Counting the bound states of the well r²/(1 + r²)⁴

In the continuum in three dimensions, H = −∇² + V(r) (ħ = 1, mass ½), with V(r) = −1500r²/(1 + r²)⁴. For E = 0, −50 and −100, limit the number N(ℓ) of levels below E with angular momentum ℓ, and the total Σ(2ℓ + 1)N(ℓ).

Limits and their constants are rounded outwards to the digits shown (lower ones down, upper ones up), before being turned into whole counts; bounds on q may have an extra margin. The tables' limits and the percentages come from the printed numbers.

In t = ln r, N(ℓ) counts the levels of −d²/dt² − q below −λ², where λ = ℓ + ½ and q = r²(E − V). At E = 0, q = 1500r⁴/(1 + r²)⁴, which peaks at r ≈ 1.0. As q ≤ 93.76 ≤ 10.5², only ℓ ≤ 9 can count (Hardy). Each nodal interval needs its own share of ∫q₊^p dt, where q₊ = max(q, 0) (Bargmann for p = 1, otherwise Glaser–Martin–Grosse–Thirring):
∫q₊ dt = 125, times 1/2, gives N ≤ 62.50/λ
∫q₊² dt = 56250/7 ≈ 8035.7, times 3/16, gives N ≤ 1507/λ³
∫q₊⁴ dt = 7031250000/143 ≈ 4.9170×10⁷, times 945/8192, gives N ≤ 5673000/λ⁷
Solvable wells in t, with y ∝ r^b, give both limits. Pöschl and Teller's c + Ay/(1 + y)² has ⌈(√(A + b²/4) − 2√(λ² − c))/b − ½⌉ levels. A negative count means none. Interval arithmetic proves:
(a) Aimed at ℓ = 6, y = r^(5/2) allows q ≥ −18.22 + 440y/(1 + y)², so N ≥ ⌈7.905 − 4√(λ² + 18.22)/5⌉.
(b) Aimed at ℓ = 0, y = r³ allows q ≥ −1.26 + 380y/(1 + y)², so N ≥ ⌈6.017 − 2√(λ² + 1.26)/3⌉.
(c) Aimed at ℓ = 0, y = r³ allows q ≤ 392y/(1 + y)², so N ≤ ⌈6.119 − 2λ/3⌉.
The table has the three integral limits that depend on λ, which are to be rounded down, and the lettered ones, which are to be rounded up. Then come the range that all the limits prove, and the true N from a validated node count.
ℓ | p=1 | p=2 | p=4 | (a) | (b) | (c) | proved | N
0 | 125 | 12100 | 727000000 | 4.46 | 5.19 | 5.79 | 6 | 6
1 | 41.7 | 447 | 333000 | 4.28 | 4.76 | 5.12 | 5–6 | 5
2 | 25.0 | 96.5 | 9300 | 3.94 | 4.19 | 4.46 | 5 | 5
3 | 17.9 | 35.2 | 882 | 3.48 | 3.56 | 3.79 | 4 | 4
4 | 13.9 | 16.6 | 152 | 2.94 | 2.92 | 3.12 | 3–4 | 4
5 | 11.4 | 9.06 | 37.3 | 2.33 | 2.27 | 2.46 | 3 | 3
6 | 9.62 | 5.49 | 11.6 | 1.68 | 1.61 | 1.79 | 2 | 2
7 | 8.34 | 3.58 | 4.25 | 1.001 | 0.96 | 1.12 | 2 | 2
8 | 7.36 | 2.46 | 1.77 | 0.29 | 0.30 | 0.46 | 1 | 1
9 | 6.58 | 1.76 | 0.82 | −0.43 | −0.37 | −0.21 | 0 | 0
The total, 216, is bracketed by 6 + 15 + 25 + 28 + 27 + 33 + 26 + 30 + 17 = 207 and 6 + 18 + 25 + 28 + 36 + 33 + 26 + 30 + 17 = 219. For ℓ ≤ 9, Bargmann alone allows 1200, and all the integrals 835. Numerically, as λ rises from ½, N drops at λ ≈ 1.2897, 2.9718, 4.5567, 6.0785, 7.5545 and 8.9955. These have Σλ ≈ 31.4467 and Σλ³ ≈ 1506.64, which are 50% and 99.98% of their Lieb–Thirring limits, 62.50 and 1507.

At E = −50, q = 1500r⁴/(1 + r²)⁴ − 50r², which peaks at r ≈ 0.82 and vanishes at 0.197 and 1.29. As q ≤ 53.08 ≤ 7.5², only ℓ ≤ 6 can count. The integrals are about 44.244, 1715.3 and 3477800, so N ≤ 22.13/λ, 321.7/λ³ and 401200/λ⁷.
Morse's c + A(2y − y²) has ⌈(√A − √(λ² − c))/|b| − ½⌉ levels.
(a) Aimed at ℓ = 4, y = r/0.82 allows q ≥ −119.06 + 170(2y − y²), so N ≥ ⌈12.538 − √(λ² + 119.06)⌉.
(b) Aimed at ℓ = 0, y = (r/0.89)² allows q ≥ −7.64 + 54(2y − y²), so N ≥ ⌈3.174 − √(λ² + 7.64)/2⌉.
(c) Aimed at ℓ = 0, y = (r/0.79)⁴ allows q ≤ 0.03 + 228y/(1 + y)², so N ≤ ⌈3.308 − √(λ² − 0.03)/2⌉.
ℓ | p=1 | p=2 | p=4 | (a) | (b) | (c) | proved | N
0 | 44.3 | 2580 | 51400000 | 1.61 | 1.76 | 3.08 | 2–4 | 3
1 | 14.8 | 95.4 | 23500 | 1.52 | 1.60 | 2.57 | 2–3 | 2
2 | 8.86 | 20.6 | 658 | 1.34 | 1.31 | 2.07 | 2–3 | 2
3 | 6.33 | 7.51 | 62.4 | 1.07 | 0.94 | 1.57 | 2 | 2
4 | 4.92 | 3.54 | 10.8 | 0.73 | 0.53 | 1.06 | 1–2 | 1
5 | 4.03 | 1.94 | 2.64 | 0.31 | 0.09 | 0.56 | 1 | 1
6 | 3.41 | 1.18 | 0.82 | −0.17 | −0.36 | 0.06 | 0 | 0
The total, 53, is bracketed by 2 + 6 + 10 + 14 + 9 + 11 = 52 and 4 + 9 + 15 + 14 + 18 + 11 = 71.

At E = −100, q = 1500r⁴/(1 + r²)⁴ − 100r², which peaks at r ≈ 0.70 and vanishes at 0.310 and 0.967. As q ≤ 24.08 ≤ 5.5², only ℓ ≤ 4 can count. The integrals are about 14.693, 264.68 and 111440, so N ≤ 7.347/λ, 49.63/λ³ and 12860/λ⁷.
(a) Aimed at ℓ = 0, y = (r/0.73)^(5/2) allows q ≥ −6.58 + 29(2y − y²), so N ≥ ⌈1.654 − 2√(λ² + 6.58)/5⌉.
(b) Aimed at ℓ = 3, y = (r/0.68)⁶ allows q ≤ 2.7 + 92y/(1 + y)², so N ≤ ⌈1.175 − √(λ² − 2.7)/3⌉ for λ² > 2.7.
(c) Aimed at ℓ = 0, y = (r/0.66)⁶ allows q ≤ 116y/(1 + y)², so N ≤ ⌈1.364 − λ/3⌉.
ℓ | p=1 | p=2 | p=4 | (a) | (b) | (c) | proved | N
0 | 14.7 | 398 | 1650000 | 0.60 | none | 1.20 | 1–2 | 1
1 | 4.90 | 14.8 | 753 | 0.46 | none | 0.87 | 1 | 1
2 | 2.94 | 3.18 | 21.1 | 0.22 | 0.55 | 0.54 | 1 | 1
3 | 2.10 | 1.16 | 1.999 | −0.09 | 0.15 | 0.20 | 0–1 | 1
4 | 1.64 | 0.55 | 0.35 | −0.42 | −0.22 | −0.13 | 0 | 0
The total, 16, is bracketed by 1 + 3 + 5 = 9 and 2 + 3 + 5 + 7 = 17.